Onsager's bound for 45 ions in a round harmonic trap

45 classical point ions move in three dimensions: 30 of kind A (charge q = 1, stiffness s = 1) and 15 of kind B (charge q = 1, stiffness s = 8). A pair at distance r has the energy qq′/r, and the trap gives each particle qsρ²/2, where ρ is its distance from the centre. A charge 10 of the same sign is fixed at the centre. Enclose the lowest energy E₀.

Bounds are rounded outwards (lower ones down, upper ones up). Percentage gaps come from the printed bounds.

Onsager's idea is to smear each charge over a ball of radius a. By Newton's theorem that can only lower the repulsions, and it adds the self-energy 3q²/(5a). The result is a charged fluid, whose energy is convex in its density, so it can't lie below the fluid's equilibrium.

The fluid. A layer that encloses the charge y balances at ρ³ = y/s, and adds (3/2)(sy²)^(1/3) per unit charge, whose integral is 0.9(sy⁵)^(1/3). Stiffer kinds lie inside, with empty gaps between them.
kind | y | ρ | energy
B | 10 to 25 | 1.077 to 1.462 | 301.196
A | 25 to 55 | 2.924 to 3.803 | 523.519
The total is 824.715.

Smearing also raises a particle's trap energy by (3/10)qsa². The two costs are least at a³ = q/s, when the ball has the fluid's density, and then total 0.9q²/a. The table uses the unrounded a.
kind | a | cost each | cost in all
A | 1 | 0.9 | 27.000
B | 0.5 | 1.8 | 27.000
Subtracting 54.000 gives E₀ ≥ 770.71.

The best of 300 numerical descents gives 770.71 ≤ E₀ ≤ 777.83. Its particles lie at these ρ:
kind | fluid | crystal | 2a | median distance to the nearest particle of any kind
A | 2.92–3.80 | 30 at 3.33 | 2.00 | 2.12
B | 1.08–1.46 | 15 at 1.24 | 1.00 | 1.11

No two balls overlap in it, so the whole gap is the smeared crystal's energy above the fluid's. Relative to the correlation energy, 46.89, by which the crystal undercuts the 824.715 of the fluid, the gap is 15%. Other shapes, each at its best size, do no better:
smearing | lower bound | gap
hollow spheres | 768.01 | 21%
Gaussian clouds | 768.88 | 19%
balls of one radius, 0.669 | 764.2 | 29%

By the virial theorem the trap holds a third of E₀, so in any ground state its energy is between 256.90 and 259.28.